Testing Landé's interval rule: two C–As σ bonds and one unpaired electron of the radical N#C[As]C#N with its C2–As and As–C4 bonds stretched to 3.95 Å

The radical C₂AsN₂ (SMILES N#C[As]C#N, with its heavy atoms numbered from the left), with its C2–As and As–C4 bonds stretched from 1.86 to 3.95 Å. We keep 5 electrons in 5 atom-centred combinations of ROHF/def2-SVP orbitals of the doublet, and freeze the other 54. They are 1 = sp(C2→As), 2 = p(As→C2), 3 = p(As→C4), 4 = sp(C4→As), 5 = px(As).
H = Σ h_pq E_pq + ½ Σ (pq|rs) (E_pq E_rs − δ_qr E_ps), where E_pq = a†_p↑ a_q↑ + a†_p↓ a_q↓. It is defined by these rounded integrals, in millihartree, with h_pq = h_qp and (pq|rs) = (qp|rs) = (rs|pq). Any others are small, and are set to zero.
h11 = −1328, h22 = −1317, h33 = −1317, h44 = −1328, h55 = −1313, h12 = −29, h23 = −4, h34 = −29
(11|11) = 636, (11|22) = 177, (11|33) = 145, (11|44) = 107, (11|55) = 148, (22|22) = 365, (22|33) = 321, (22|44) = 145, (22|55) = 344, (33|33) = 365, (33|44) = 177, (33|55) = 344, (44|44) = 636, (44|55) = 148, (55|55) = 419
(12|12) = 2, (23|23) = 20, (25|25) = 22, (34|34) = 2, (35|35) = 22
(11|12) = −5, (22|12) = −4, (22|34) = −4, (33|12) = −4, (33|34) = −4, (44|34) = −5, (55|12) = −5, (55|34) = −5

Two spins coupled by J S_A·S_B have the levels ½J S(S + 1), up to a constant, so the steps from doublet to quartet to sextet would be in the ratio 3 to 5 (Landé's rule). Does the sextet lie above or below where the rule puts it? The answer is for this Hamiltonian, not the real molecule. The exact low levels and their states were computed first, by diagonalization. No proof relies on them, but they were used to pose the problem, and help to choose where to start, which bounds to try or keep and when to stop. A ket such as |ududu⟩ is the normalized, spin-adapted configuration with those occupations n1, n2, …, where u and d are single electrons that raise and lower the running spin by ½ (Condon–Shortley phases, creators in orbital order). Numbers are shown rounded, so 0.00 need not be exactly zero, and bounds are rounded outwards. Any number whose inputs aren't all shown comes from unrounded values, and a list of the lowest or largest may stop within a tie.

Setting up
²E₁ ≤ ²E₂ ≤ … are the levels of H on the 75 doublet configurations of 5 electrons.
Measure energies from ⟨ududu|H|ududu⟩ = −4575. The mean field of |ududu⟩, F_pq = h_pq + Σ_r n_r [(pq|rr) − ½(pr|rq)], has F11 = −434, F22 = −169.5, F33 = −169.5, F44 = −434, F55 = −141.5, F12 = −42.5 and F34 = −42.5, with the rest at most 4 in size.
The lowest diagonal energies:
  |ududu⟩ at 0
  ⟨uuddu|H|uuddu⟩ = −2(12|12) + (23|23) − 2(34|34) = −2·2 + 20 − 2·2 = 12
  |uduud⟩ at 18, |uudud⟩ at 21, |uuudd⟩ at 21
⁴E₁ ≤ ⁴E₂ ≤ … are the levels of H on the 24 quartet configurations of 5 electrons.
The lowest diagonal energies:
  ⟨uuudu|H|uuudu⟩ = −2(12|12) − ½(23|23) − (5/12)(25|25) − ⅔(34|34) − (5/12)(35|35) = −2·2 − ½·20 − (5/12)·22 − ⅔·2 − (5/12)·22 = −33.7
  |uduuu⟩ at −15, |uuduu⟩ at 10
⁶E₁ is the level of H on the one sextet configuration of 5 electrons.
Its energy:
  ⟨uuuuu|H|uuuuu⟩ = −2(12|12) − ½(23|23) − ½(25|25) − 2(34|34) − ½(35|35) = −2·2 − ½·20 − ½·22 − 2·2 − ½·22 = −40

Solving for ⁶E₁
The only configuration is |uuuuu⟩, so ⁶E₁ = −40.

Second-order estimates
A configuration with coupling r that lies Δ higher should lower a state by the gain √(Δ²/4 + r²) − Δ/2 ≈ r²/Δ. Summed gains steer the work but prove nothing:
  ²E₁ from |ududu⟩: 0 − 39 for |20udu⟩ (r = −61, Δ = 57) − 39 for |ud02u⟩ (r = −61, Δ = 57) − 12 for |uuddu⟩ (r = −17, Δ = 12) − 37 for the rest = −127
  ⁴E₁ from |uuudu⟩: −33.67 − 24.6 for |uu02u⟩ (r = −49.7, Δ = 76) − 3.865 for |uu20u⟩ (r = −48.5, Δ = 604.7) − 3.84 for |uuuud⟩ (r = 14.2, Δ = 48.7) − 1.5 for the rest = −67
The rule would make 3 ⁶E₁ − 8 ⁴E₁ + 5 ²E₁ vanish.

So try to prove 3 ⁶E₁ − 8 ⁴E₁ + 5 ²E₁ < 0, which takes a lower bound on ⁴E₁ and an upper bound on ²E₁.

A trial state for ²E₁
Let ψ be the normalized lowest state in a trial space of selected configurations, with the mean μ (an upper bound), the residual r = (H − μ)ψ and the variance σ² = |r|². Select |ududu⟩. Then μ = 0.0 and σ² = 15500. Each addition cancels its share of σ², but brings new residuals.
Candidates to add:
  |20udu⟩ (p(As→C2) → sp(C2→As)): r = −61, Δ = 57, gain 39, share 24%
  |ud20u⟩ (sp(C4→As) → p(As→C4)): r = −59.4, Δ = 586, gain 6.0, share 23%
  |uuudd⟩: r = −15.6, Δ = 21.3, gain 8.2, share 2%
  |uuddu⟩: r = −17, Δ = 12, gain 12, share 2%
  |uduud⟩: r = 19, Δ = 18, gain 12, share 2%
  |ud02u⟩ (p(As→C4) → sp(C4→As)): r = −61, Δ = 57, gain 39, share 24%
  |02udu⟩ (sp(C2→As) → p(As→C2)): r = −59.4, Δ = 586, gain 6.0, share 23%
This step's goal is to bring the upper bound on ²E₁ below −112. Steps of up to six configurations were tried, but the best of each size falls short of that, so settle for a smaller one. Add |20udu⟩, |ud20u⟩, |ud02u⟩ and |02udu⟩, the best four of these for μ. Then μ = −69.08 and σ² = 4190. Choosing by gain gives μ = −68.2, σ² = 7870.
Candidates to add:
  |2020u⟩ (p(As→C2) sp(C4→As) → sp(C2→As) p(As→C4)): r = −0.40·54 − 0.073·66 = −26, Δ = 584, gain 1.2, share 16%
  |20uud⟩: r = 0.396·19 = 7.5, Δ = 144, gain 0.39, share 1%
  |2002u⟩ (p(As→C2) p(As→C4) → sp(C2→As) sp(C4→As)): r = −0.396·55 − 0.396·55 = −43.6, Δ = 311, gain 6.0, share 45%
  |uuudd⟩: r = −0.82·16 = −13, Δ = 90, gain 1.8, share 4%
  |uudud⟩: r = 0.8224·11 = 9.05, Δ = 90, gain 0.90, share 2%
  |uuddu⟩: r = −0.82·17 = −14, Δ = 81, gain 2.4, share 5%
  |uduud⟩: r = 0.822·19.1 = 15.7, Δ = 87, gain 2.7, share 6%
  |0202u⟩ (sp(C2→As) p(As→C4) → p(As→C2) sp(C4→As)): r = −0.40·54 − 0.073·66 = −26, Δ = 584, gain 1.2, share 16%
This step's goal is to bring the upper bound on ²E₁ below −85.5. Steps of fewer configurations were tried first, but the best of each size falls short of that. Add all but |2020u⟩ and |0202u⟩, the best six of these for μ. Then μ = −86.39 and σ² = 1940. Choosing by gain gives μ = −84.8, σ² = 938.
The largest |r| are 25 on |2020u⟩, 24 on |0202u⟩ and 18 on |uu02d⟩. This step's goal is to bring the upper bound on ²E₁ below −88.7. Of the cuts on |r| that were tried (20 and 10), take the highest that meets the goal. Add all above 10, which takes the trial space from 11 to 16 configurations. Then μ = −91.37 and σ² = 80.2.

A lower bound on ⁴E₁
Gershgorin's theorem, with positive weights w, comes from a square (w_g c_f ± w_f c_g)² in the amplitudes of each two coupled configurations. Outside a chosen model space, it puts H above the diagonal matrix G_f = H_ff − R_f/w_f, with R_f = Σ |H_fg| w_g over the others outside. If the model space has m configurations, then by min-max level m + 1 is at least the lowest row G_f.
Take an empty model space. Equal weights give:
  |uuudu⟩: −34 − (50 to |uu02u⟩ + 48 to |uu20u⟩ + 14 to |uuuud⟩ + 9.0 to 2 others) = −155
  |uduuu⟩: −15 − (60.8 to |20uuu⟩ + 59.4 to |02uuu⟩ + 23.7 to |uuduu⟩ + 27.5 to 4 others) = −186.4
The other 22 rows are at least −108. So ⁴E₁ ≥ −187. No weights can lift every row above a configuration's second-order energy, the lowest root of t = H_ff − Σ H_fg²/(H_gg − t), since each neighbour g needs w_g ≥ |H_fg| w_f/(H_gg − t). The lowest root, for |uduuu⟩, is t = −15 − 61²/(42 − t) − 24²/(10 − t) − 59²/(571 − t) − … = −66. To reach a target t, start at w = 1 and keep raising each weight to the first whole number above R_f/(H_ff − t).
Try the target t = −72. Three rows fall short, needing 121/38 = 3.2 for |uuudu⟩, 171/57 = 3.0 for |uduuu⟩ and 117/82 = 1.4 for |uuduu⟩. The weights run away, as none can beat −80 (computed), the lowest level outside the model space if every coupling is made negative.

Now 3 ⁶E₁ − 8 ⁴E₁ + 5 ²E₁ ≤ −3·40 + 8·187 − 5·91.3 = 919.5. To second order ⁴E₁ ≈ −67 and ²E₁ ≈ −91.5, which are 120 and 0.2 from their bounds.

A lower bound on ⁴E₃
Bounds on ⁴E₂, ⁴E₃, ⁴E₄ and ⁴E₅ were sought with four model spaces from a greedy search, and the one below was picked for a wide gap, favouring fewer states to follow.
Take |uuudu⟩ and |uduuu⟩ as the model space. Equal weights give:
  |uuduu⟩: 9.7 − (35.1 to |uu02u⟩ + 34.3 to |uu20u⟩ + 10.04 to |uuuud⟩ + 9.8 to 2 others) = −80
  |uuuud⟩: 15 − (10 to |uuduu⟩) = 5
  |u20uu⟩: 48 − (43 to |2u0uu⟩ + 42 to |u2u0u⟩ + 20 to |u02uu⟩ + 4.9 to |uuduu⟩) = −62
The other 19 rows are at least −62. So ⁴E₃ ≥ −80. The lowest root, for |uuduu⟩, is t = 10 − 35²/(42 − t) − 10²/(15 − t) − 34²/(571 − t) − … = −17. The true limit for weights is −19 (computed).
Take the target t = −25, which bisection finds to be the highest multiple of 5 that weights of up to 20 reach. Five rows fall short, the worst needing 89/34.7 = 2.6 for |uuduu⟩, 110/73 = 1.5 for |u20uu⟩ and 110/73 = 1.5 for |u02uu⟩. The weights settle at 7 for |uuduu⟩; 4 for |uu02u⟩, |u20uu⟩ and |u02uu⟩; 3 for |2u0uu⟩ and |u0u2u⟩; 2 for |uuuud⟩, |u2uu0⟩ and |uu2u0⟩; 1 elsewhere. For example:
  |uuduu⟩: 9.7 − (35·4 to |uu02u⟩ + 34 to |uu20u⟩ + 59 to 3 others)/7 = −24
  |u20uu⟩: 48 − (43·3 to |2u0uu⟩ + 20·4 to |u02uu⟩ + 76 to 2 others)/4 = −23
So ⁴E₃ ≥ −25.

Trial states for ⁴E₁
The eigenvalues θ₁ ≤ θ₂ ≤ … of H in a trial space of selected configurations (Ritz values) bound the levels from above. Their unit vectors φ_k, with the largest coefficient positive, have residuals r_k = (H − θ_k)φ_k outside that space. Select |uuudu⟩ and |uduuu⟩, and follow two states. Their matrix's lower triangle:
  |uuudu⟩: −33.67
  |uduuu⟩: −4.49, −15
Then θ = (−34.69, −14.0) and |r|² = (5130, 8010). Here φ₁ = 0.97|uuudu⟩ + 0.22|uduuu⟩; φ₂ = 0.97|uduuu⟩ − 0.22|uuudu⟩. Lehmann's bound is Temple's for m states at once. If level m + 1 is at least β > θ_m, then levels 1 to m are at least the eigenvalues, in order, of the matrix L_kl = θ_k δ_kl − r_k·r_l/√((β − θ_k)(β − θ_l)). With β = −25, which isn't above θ₂, there's no bound yet.
Large residuals:
  |20uuu⟩: H_ff = 42, r₁ = −14, r₂ = −0.975·61 = −59
  |uu20u⟩: H_ff = 571, r₁ = −0.975·48 = −47, r₂ = 11
  |uu02u⟩: H_ff = 42, r₁ = −0.975·49.7 = −48, r₂ = 11
  |02uuu⟩: H_ff = 571, r₁ = −13, r₂ = −0.975·59 = −58
This step's goal is to lift the lower bound on ⁴E₁ above −67.3. Steps of up to five configurations, from a longer list, were tried, but the best of each size falls short of that, so settle for a smaller one. Add |20uuu⟩, |uu02u⟩ and |02uuu⟩, the best three of these for the lower bound on ⁴E₁. Then θ = (−61.4, −54.5) and |r|² = (1050, 1710). With β = −25, L11 = −61.37 − 1050/36.4 = −90, L22 = −54.5 − 1708/29.5 = −112.4 and L12 = 762/√(36.4·29.5) = 23.3. Its eigenvalues give ⁴E₁ ≥ −128 and ⁴E₂ ≥ −76. Choosing by |r₁| gives θ = (−62.5, −52.4), |r|² = (402, 2990), ⁴E₁ ≥ −166.

Now 3 ⁶E₁ − 8 ⁴E₁ + 5 ²E₁ ≤ −3·40 + 8·128 − 5·91.3 = 447.5. To second order ⁴E₁ ≈ −63 and ²E₁ ≈ −91.5, which are 65 and 0.2 from their bounds.

Improving the trial states for ⁴E₁
Large residuals:
  |u20uu⟩: H_ff = 48, r₁ = 1.6, r₂ = 1.8
  |uu20u⟩: H_ff = 571, r₁ = −32, r₂ = 28
  |uuuud⟩: H_ff = 15, r₁ = −0.48, r₂ = −19
  |uuduu⟩: H_ff = 10, r₁ = −5.3, r₂ = −23
This step's goal is to lift the lower bound on ⁴E₁ above −70.9. Steps of fewer configurations were tried first, but the best of each size falls short of that. Add |uu20u⟩, |uuuud⟩ and |uuduu⟩, the best three of these for the lower bound on ⁴E₁. Then θ = (−70.318, −63.219) and |r|² = (3.47, 6.79). With β = −25, L11 = −70.318 − 3.47/45.3 = −70.395, L22 = −63.2189 − 6.787/38.22 = −63.3965 and L12 = 0. Its eigenvalues give ⁴E₁ ≥ −70.395 and ⁴E₂ ≥ −63.397.

Hence 3 ⁶E₁ − 8 ⁴E₁ + 5 ²E₁ ≤ −3·40 + 8·70.395 − 5·91.3 = −13.34, which is below 0. The sextet lies below where the rule puts it.

A lower bound on ²E₂
Bounds on ²E₂, ²E₃, ²E₄ and ²E₅ were sought with four model spaces from a greedy search, and the one below was picked for a wide gap, favouring fewer states to follow.
Take |ududu⟩ as the model space. Equal weights give:
  |uuddu⟩: 12 − (11 to |uduud⟩ + 9.0 to |uuudd⟩ + 6.4 to |uudud⟩ + 9.8 to 2 others) = −24
  |uduud⟩: 18 − (61 to |20uud⟩ + 59 to |02uud⟩ + 11 to |uuddu⟩ + 19 to 4 others) = −132
  |u2ud0⟩: 27 − (51 to |u2020⟩ + 50 to |u2200⟩ + 42 to |2uud0⟩ + 28 to 3 others) = −144
  |ud2u0⟩: 28 − (59.4 to |202u0⟩ + 58 to |022u0⟩ + 42 to |udu20⟩ + 26 to 2 others) = −157.4
The other 70 rows are at least −109. So ²E₂ ≥ −158. The lowest root, for |uduud⟩, is t = 18 − 61²/(75 − t) − 59²/(604 − t) − 11²/(12 − t) − … = −29. The true limit for weights is −38 (computed).
Take the target t = −55, which bisection finds to be the highest multiple of 5 that weights of up to 10 reach. 17 rows fall short, the worst needing 150/73 = 2.1 for |uduud⟩, 171/82 = 2.1 for |u2ud0⟩ and 185/83 = 2.2 for |ud2u0⟩. The weights settle at 8 for |u2ud0⟩; 6 for |ud2u0⟩; 5 for |uduud⟩, |u2du0⟩ and |u2020⟩; 2 to 4 for 28 more; 1 elsewhere. For example:
  |u2ud0⟩: 27 − (51.4·5 to |u2020⟩ + 42·4 to |2uud0⟩ + 155 to 4 others)/8 = −45.5
  |ud2u0⟩: 28 − (59.4·3 to |202u0⟩ + 42·3 to |udu20⟩ + 144 to 3 others)/6 = −47
So ²E₂ ≥ −55. If the first level is E and the second is at least β > μ, then ⟨(H − E)(H − β)⟩ ≥ 0 gives Temple's bound E ≥ μ − σ²/(β − μ), whose last term is the loss. With β = −55, ²E₁ ≥ −91.37 − 80.2/36.4 = −93.58. From here, aim for a window of at most 2 on ⁴E₁ − ²E₁.

Now ⁴E₁ − ²E₁ lies in [20.975, 23.262], whose width has 0.077 from ⁴E₁ and 2.21 from ²E₁.

Improving the trial state for ²E₁
The largest |r| are 8.4 on |0220u⟩, 1.5 on |2u0du⟩ and 1.5 on |u0d2u⟩. Add all above 5, which takes the trial space from 16 to 17 configurations. Then μ = −91.424 and σ² = 9.16. So ²E₁ ≥ −91.424 − 9.16/36.4 = −91.676.

Result
⁴E₁ lies in [−70.395, −70.318] and ²E₁ lies in [−91.676, −91.424]. So the first step, ⁴E₁ − ²E₁, is between −70.395 + 91.424 = 21.029 and −70.318 + 91.676 = 21.358, or in [4615, 4688] cm⁻¹. Diagonalization gives ⁴E₁ − ²E₁ = 21.146 (computed).